Glauber dynamics of the Ising model with mixed couplings on the anisotropic honeycomb lattice

Every site of the anisotropic honeycomb lattice (each site has 2 zigzag bonds and 1 vertical bond) has a spin + or −. A configuration's weight has a factor 4 per zigzag bond with equal spins and 3/4 per vertical bond with equal spins. At rate 1 each site is redrawn given the rest. Bound the generator's least nonzero decay rate Δ, for all large periodic systems whose sides are multiples of 6 cells.

All bounds and ranges are rounded outwards (lower limits down, upper ones up). The percentage width comes from the printed bounds.

Dobrushin's bound. A one-site difference between two coupled copies heals at rate 1. It spreads to a neighbour no faster than its influence, the total variation by which it changes that neighbour's law. So Δ ≥ 1 − Σ influence. Throughout, outside neighbours are treated as independent, even if shared or adjacent, which only adds cases. A site's law, as one neighbour (the partner) changes, with one row for each value of its odds:
other neighbours | odds +:− without the partner | P(+) if the partner is +, − | influence
zigzag bond:
zigzag +, vertical + | 3:1 | 12/13, 3/7 | 45/91
zigzag +, vertical − | 16:3 | 64/67, 4/7 | 180/469
zigzag −, vertical + | 3:16 | 3/7, 3/67 | 180/469
zigzag −, vertical − | 1:3 | 4/7, 1/13 | 45/91
vertical bond:
zigzag ++ | 16:1 | 12/13, 64/67 | 28/871
zigzag +− | 1:1 | 3/7, 4/7 | 1/7
zigzag −− | 1:16 | 3/67, 1/13 | 28/871
Here 1 − (2·45/91 + 1·1/7) is −12/91, so it fails.

Pairs. Minus the generator is a sum H of projectors hₓ = 1 − (conditional average over site x), which commute unless adjacent, so H² ≥ H + Σ{h,h′} over bonds. Also {h,h′} ≥ −c(h + h′), with c the two sites' maximal correlation given the rest. The largest distinct values:
bond | their odds without each other | joint weights | c²
zigzag | 3:1, 3:1 | [[36,3], [3,4]] | 135²/(39·7·39·7) = 2025/8281
vertical | 1:1, 1:1 | [[3,4], [4,3]] | 7²/(7·7·7·7) = 1/49
So the largest c on each bond equals the largest influence, and this gains nothing on Dobrushin.

Clusters. A semidefinite program shares the products in H² among the bonds and the connected sets of k sites, so that each set's Σb{h,h′} + Σah is ≥ 0 for every boundary. Then Δ ≥ 1 − Σa, summed over the sets that contain a site.
k | shapes | boundary cases | Δ ≥ (each a constant) | Δ ≥ (each a depends on the neighbours) | unknowns in the latter | seconds
2 | 2 | 16 | fails (≈ −0.13) | fails (≈ −0.016) | 14 | 0.01
3 | 2 | 60 | fails (≈ −0.048) | 0.0112 | 55 | 0.07
4 | 5 | 187 | fails (≈ −0.0076) | 0.0270 | 132 | 0.8
5 | 8 | 698 | 0.0106 | 0.0347 | 345 | 29
Without the positive products of non-neighbours, k = 5 gives 0.0203.

Upper bound. Δ ≤ ⟨H²⟩/⟨H⟩ for any test function. Take Σεₓuₓ, with u = 1, −1 on +, − and ε changing sign across vertical bonds only. With dₓ = hₓuₓ, the ratio is 1 + 2Σ_bonds Re(ε*ε′)⟨dd′⟩/Σ_sites |ε|²⟨d²⟩. Each average lies between its extremes over all boundary conditions of a surrounding patch:
patch | ⟨d²⟩ | ⟨dd′⟩ zigzag | ⟨dd′⟩ vertical | Δ ≤
6 sites (0.01 s) | 0.317 to 0.608 | −0.266 to −0.129 | 0.0144 to 0.0615 | 0.552
10 sites (0.01 s) | 0.352 to 0.559 | −0.247 to −0.144 | 0.0189 to 0.0483 | 0.451
14 sites (0.02 s) | 0.38 to 0.515 | −0.232 to −0.159 | 0.0208 to 0.0444 | 0.343
20 sites (0.3 s) | 0.4 to 0.493 | −0.215 to −0.169 | 0.0239 to 0.0372 | 0.266
Per cell, the last is 1 + (−4·0.169 − 2·0.0239)/(2·0.493). So 0.0347 ≤ Δ ≤ 0.266, a width of 87% of the upper bound.